Weighted Anderson clusters for a spin-(½, 1) Heisenberg strip with two sites and five squares per cell

Each cell n ∈ ℤ has spins aₙ and bₙ of lengths ½ and 1 (ħ = 1), and

H = Σₙ [aₙ·bₙ + aₙ·aₙ₊₁ + bₙ·bₙ₊₁ + bₙ·aₙ₊₂].

Bound the ground-state energy per cell, e, by sharing each coupling among its copies in a finite cluster, equally and then optimally.

Gaps and percentage ranges come from the printed, rounded bounds, and the ranges are rounded outwards (lower ends down, upper ends up).

If the translates of K add up to H, then e is at least K's lowest level. All bounds are verified and rounded outwards. On the consecutive sites a₁, b₁, a₂, b₂, a₃, b₃ (written a₁…b₃), equal shares give

K = (1/3) (a₁·b₁ + a₂·b₂ + a₃·b₃) + (1/2) (a₁·a₂ + a₂·a₃ + b₁·b₂ + b₂·b₃) + b₁·a₃.

The sectors of K begin at −3.260 for total spin ½ (13 multiplets), −2.719 for 3/2 (17), −1.672 for 5/2 (12), −0.091 for 7/2 (5) and 2.25 for 9/2 (1). So e ≥ −3.260.

The lowest multiplet has ⟨a₁·b₁⟩ = −0.65, ⟨a₂·b₂⟩ = −0.56 and ⟨a₃·b₃⟩ = −0.53; ⟨a₁·a₂⟩ = −0.51 and ⟨a₂·a₃⟩ = −0.29; ⟨b₁·b₂⟩ = −1.31 and ⟨b₂·b₃⟩ = −1.54. To first order, moving part of a positive coupling to a copy with a higher mean raises the level. Optimizing and rounding gives

K = 0.25 a₂·b₂ + 0.75 a₃·b₃ + a₂·a₃ + 0.5 b₁·b₂ + 0.5 b₂·b₃ + b₁·a₃.

The sectors of K begin at −3.1731 for total spin ½, −3.1731 for 3/2, −2.170 for 5/2, −0.617 for 7/2 and 2.25 for 9/2. So e ≥ −3.174. These shares leave a₁ out altogether.

Matrix-product states of bond dimension χ give e ≤ −2.555 (χ = 2), −2.767 (χ = 4), −2.818 (χ = 8), −2.825 (χ = 16), −2.827 (χ = 32) and −2.828 (χ = 48). For 10 of the 14 clusters tried, picked by their results, the table has the lower bound with equal shares, that level's total spin, and the bound with optimized shares. A gap is the distance to −2.828 as a fraction of |e| ≈ 2.828.

cluster | spins | states | equal shares | total spin | gap | optimized | gap | time
b₁…a₃ | 4 | 36 | −3.75 | 0 | 33% | −3.75 | 33% | 0.01 s
b₁…b₃ | 5 | 108 | −3.184 | 1 | 13% | −3.171 | 12% | 0.02 s
b₁…a₄ | 6 | 216 | −3 | 3/2 | 6.1% | −3 | 6.1% | 0.01 s
a₁…a₄ | 7 | 432 | −3.050 | 1 | 7.9% | −3 | 6.1% | 0.1 s
b₁…a₅ | 8 | 1296 | −3.061 | 0 | 8.2% | −3.00001 | 6.1% | 0.3 s
a₁…a₅ | 9 | 2592 | −3.031 | ½ | 7.2% | −2.970 | 5.0% | 0.4 s
b₁…b₅ | 9 | 3888 | −2.984 | 1 | 5.5% | −2.938 | 3.9% | 0.5 s
a₁…b₅ | 10 | 7776 | −3.028 | ½ | 7.1% | −2.938 | 3.9% | 2 s
b₁…a₆ | 10 | 7776 | −2.930 | 3/2 | 3.6% | −2.899 | 2.5% | 1 s
a₁…a₆ | 11 | 15552 | −2.960 | 1 | 4.7% | −2.899 | 2.5% | 4 s

So −2.899 ≤ e ≤ −2.828. The lower bound comes from the row b₁…a₆, by a separate certificate that is not printed. On a₁…a₅ optimizing gains 0.061. With the rest kept equal, reweighting aₙ·bₙ alone recovers 32% of the unrounded gain; aₙ·aₙ₊₁ alone, 19%; bₙ·bₙ₊₁ alone, 21%; bₙ·aₙ₊₂ alone, 10% (separate gains need not add up).

On b₁…a₆, the rounded shares below, listed from left to right, prove e ≥ −2.89901. This cluster's −2.899 in the table above uses the shares before rounding. At the optimum, some state of the lowest level gives all copies of a term one mean. The means are uncertified.

term | copies' means at equal shares | new shares | common mean at the optimum | trial state
aₙ·bₙ | −0.69, −0.61, −0.61, −0.69 | 0.17, 0.33, 0.33, 0.17 | −0.644 | −0.628
aₙ·aₙ₊₁ | −0.35, −0.30, −0.30, −0.35 | 0.17, 0.33, 0.33, 0.17 | −0.322 | −0.314
bₙ·bₙ₊₁ | −1.39, −1.22, −1.22, −1.39 | 0.17, 0.33, 0.33, 0.17 | −1.288 | −1.257
bₙ·aₙ₊₂ | −0.69, −0.61, −0.61, −0.69 | 0.17, 0.33, 0.33, 0.17 | −0.644 | −0.628

The classical energy is −2.25, so fluctuations deepen it by 25.6 to 28.9%. Linear spin-wave theory gives −2.7951, above [−2.899, −2.828].

With coupling J on bₙ·aₙ₊₂, the cluster a₁…b₃ has these rounded best shares. The upper bounds use χ ≤ 16.

J | equal-share bound | shares of aₙ·bₙ | aₙ·aₙ₊₁ | bₙ·bₙ₊₁ | e ≥ | e ≤
0.25 | −2.688 | 0, 0.7, 0.3 | 0.3, 0.7 | 0.5, 0.5 | −2.646 | −2.420
0.5 | −2.859 | 0, 0.5, 0.5 | 0.25, 0.75 | 0.5, 0.5 | −2.816 | −2.539
1.5 | −3.705 | 0, 0.25, 0.75 | 0, 1 | 0.5, 0.5 | −3.564 | −3.162
2 | −4.171 | 0, 0.25, 0.75 | 0, 1 | 0.5, 0.5 | −3.991 | −3.539